A sum of squares for two coupled anharmonic coordinates

(a) A particle in two dimensions has H = −∇² + V with V = 4x⁴ + 2x²y² + y⁴/2 + 4x² − 2y² (ħ²/2m = 1). E₀ is its lowest energy. Enclose E₀ between a sum of squares and a Gaussian.
(b) As in (a), with V = 4x⁴ + 2x²y² + 4y⁴ + 4x² − 2y².
(c) As in (a), with V = 4x⁴ + 2x²y² + 9y⁴ + 4x² − 2y².

Bounds are rounded outwards (lower ones down, upper ones up). Gaps and percentages come from the rounded numbers as printed.

(a) For any real vector field W, H = ΣAᵢ†Aᵢ + U with Aᵢ = ∂ᵢ + Wᵢ and U = V + div W − |W|². So E₀ ≥ min U.

W = (x/2, y/2) has div W = 1 and |W|² = x²/4 + y²/4, so
  U = 4x⁴ + 2x²y² + y⁴/2 + 15x²/4 − 9y²/4 + 1
    = 4(x² − 1/32)² + (1/2)(y² − 9/4)² + 2x²y² + 4x² − 393/256
and E₀ ≥ −393/256 > −1.54.

W = (3x, y/2) has div W = 7/2 and |W|² = 9x² + y²/4, so
  U = 4x⁴ + 2x²y² + y⁴/2 − 5x² − 9y²/4 + 7/2
    = 4(x² + y²/4 − 5/8)² + (1/4)(y² − 2)² + 15/16
and E₀ ≥ 15/16 > 0.93.

Upper bound. Let ψ² be Gaussian with variances (α, β) and mean 0, so that its kinetic energy is 1/(4α) + 1/(4β). Here ⟨V⟩ = 12α² + 2αβ + 3β²/2 + 4α − 2β. With α = 1/6 and β = 2/3, E₀ ≤ (3/2 + 3/8) + (1/3 + 2/9 + 2/3 + 2/3 − 4/3) = 175/72 < 2.44.

So 0.93 ≤ E₀ ≤ 2.44, a gap of 36% of the zero-point energy (4.24). Numerically (uncertified) E₀ ≈ 2.238. On the same scale the lower bounds −1.54 and 0.93 miss it by 89% and 31%, and the upper by 4.8%.

(b) W = (2x, 2y) has div W = 4 and |W|² = 4x² + 4y², so
  U = 4x⁴ + 2x²y² + 4y⁴ − 6y² + 4
    = 4(x² + y²/4)² + (15/4)(y² − 4/5)² + 8/5
and E₀ ≥ 8/5 = 1.6.

W = (5x/2, y) has div W = 7/2 and |W|² = 25x²/4 + y², so
  U = 4x⁴ + 2x²y² + 4y⁴ − 9x²/4 − 3y² + 7/2
    = 4(x² + y²/4 − 9/32)² + (15/4)(y² − 13/40)² + 223/80
and E₀ ≥ 223/80 > 2.78.

Upper bound. Here ⟨V⟩ = 12α² + 2αβ + 12β² + 4α − 2β. With α = 1/6 and β = 1/4, E₀ ≤ (3/2 + 1) + (1/3 + 1/12 + 3/4 + 2/3 − 1/2) = 23/6 < 3.84.

So 2.78 ≤ E₀ ≤ 3.84, a gap of 26% of the zero-point energy (4.01). Numerically (uncertified) E₀ ≈ 3.764. On the same scale the lower bounds 1.60 and 2.78 miss it by 54% and 25%, and the upper by 1.9%.

(c) W = (7x/3, 7y/3) has div W = 14/3 and |W|² = 49x²/9 + 49y²/9, so
  U = 4x⁴ + 2x²y² + 9y⁴ − 13x²/9 − 67y²/9 + 14/3
    = 4(x² + y²/4 − 13/72)² + (35/4)(y² − 17/42)² + 7037/2268
and E₀ ≥ 7037/2268 > 3.10.

W = (5x/2, 2y) has div W = 9/2 and |W|² = 25x²/4 + 4y², so
  U = 4x⁴ + 2x²y² + 9y⁴ − 9x²/4 − 6y² + 9/2
    = 4(x² + y²/4 − 9/32)² + (35/4)(y² − 87/280)² + 7479/2240
and E₀ ≥ 7479/2240 > 3.33.

Upper bound. Here ⟨V⟩ = 12α² + 2αβ + 27β² + 4α − 2β. With α = 1/6 and β = 1/6, E₀ ≤ (3/2 + 3/2) + (1/3 + 1/18 + 3/4 + 2/3 − 1/3) = 161/36 < 4.48.

So 3.33 ≤ E₀ ≤ 4.48, a gap of 26% of the zero-point energy (4.50). Numerically (uncertified) E₀ ≈ 4.391. On the same scale the lower bounds 3.10 and 3.33 miss it by 29% and 24%, and the upper by 2.0%.